Anticommutation bounds for the Ising–Dzyaloshinskii–Moriya model on a vertex-sharing pair of tetrahedra

With Pauli matrices X, Y, Z on 7 sites, H is the sum of
−2ZᵢZⱼ + XᵢYⱼ − YᵢXⱼ on i–j = 1–2, 1–3, 1–4, 2–3, 2–4, 3–4, 4–5, 4–6, 4–7, 5–6, 5–7, 6–7
Bound its lowest eigenvalue E₀.

Bounds, including those on the stars' eigenvalues, are rounded outwards (lower ones down, upper ones up). Percentages come from the printed bounds.

The 36 terms alone give E₀ ≥ −12×2 − 24×1 = −48. If strings P anticommute in pairs, (Σ cP)² = Σ c². Split H into such groups, and add up their minima:
  −2Z₁Z₂ + X₁Y₃ − Y₁X₄ ≥ −√6
  X₁Y₂ − 2Z₂Z₃ + X₂Y₄ ≥ −√6
  −Y₁X₂ − 2Z₁Z₃ + X₁Y₄ ≥ −√6
  −Y₁X₃ + X₂Y₃ − 2Z₃Z₄ ≥ −√6
  −2Z₁Z₄ − Y₂X₄ + X₃Y₄ ≥ −√6
  −Y₂X₃ − 2Z₂Z₄ − Y₃X₄ ≥ −√6
  −2Z₄Z₅ + X₄Y₇ − Y₅X₇ ≥ −√6
  X₄Y₅ − 2Z₄Z₇ + X₅Y₇ ≥ −√6
  −Y₄X₅ + X₄Y₆ − 2Z₅Z₆ ≥ −√6
  −2Z₄Z₆ − Y₄X₇ + X₆Y₇ ≥ −√6
  −Y₄X₆ + X₅Y₆ − 2Z₆Z₇ ≥ −√6
  −Y₅X₆ − 2Z₅Z₇ − Y₆X₇ ≥ −√6
So E₀ ≥ −12×√6 ≥ −29.394.

Or split H into stars, each with half of each of one site's bonds. Their lowest eigenvalues are at least −3.001 for {1,2,3,5,6,7} and −6.001 for {4}, so E₀ ≥ −24.007.

From above, take a stabilizer state with Z₁Z₂ = Z₁Z₃ = Z₁Z₄ = Z₄Z₅ = Z₄Z₆ = Z₄Z₇ = +1. Then Z₂Z₃ = Z₁Z₂·Z₁Z₃ = +1, Z₂Z₄ = Z₁Z₂·Z₁Z₄ = +1, Z₃Z₄ = Z₁Z₃·Z₁Z₄ = +1, Z₅Z₆ = Z₄Z₅·Z₄Z₆ = +1, Z₅Z₇ = Z₄Z₅·Z₄Z₇ = +1 and Z₆Z₇ = Z₄Z₆·Z₄Z₇ = +1. The other 24 terms average 0, as each anticommutes with one of these (X₁Y₂ with Z₁Z₃, Y₁X₂ with Z₁Z₃, X₁Y₃ with Z₁Z₂, Y₁X₃ with Z₁Z₂, X₁Y₄ with Z₁Z₂, Y₁X₄ with Z₁Z₂, X₂Y₃ with Z₁Z₂, Y₂X₃ with Z₁Z₂, …). So E₀ ≤ −12×2 = −24.

Diagonalization certifies −24.00001 ≤ E₀ ≤ −23.99999. Relative to that upper bound, the groups are 22% off, the stars 0.029% and the stabilizer state <0.001%. A moment bound minimizes ⟨H⟩ requiring only ⟨O†O⟩ ≥ 0, for O in the span of 1 and:
  the 21 single Paulis (105 moments after symmetry): E₀ ≥ −43.314, 80% off
  the 36 terms, knowing only which anticommute (Lovász): E₀ ≥ −28.419, 18% off
  the terms, with their true products (368 moments): E₀ ≥ −24.00001, <0.001% off
  + all strings on a site or bond (1294 moments, 0.5 s): E₀ ≥ −24.00001, <0.001% off
  + products of touching terms (2548 moments, 6 s): E₀ ≥ −24.00001, <0.001% off
  + products of any two terms (3863 moments, 55 s): E₀ ≥ −24.00001, <0.001% off

Uncertified means of each type of term:
term | Lovász | last relaxation | a ground state
ZZ | 0.845 | 1.000 | 1.000
XY | −0.339 | 0.000 | 0.000
YX | 0.339 | 0.000 | 0.000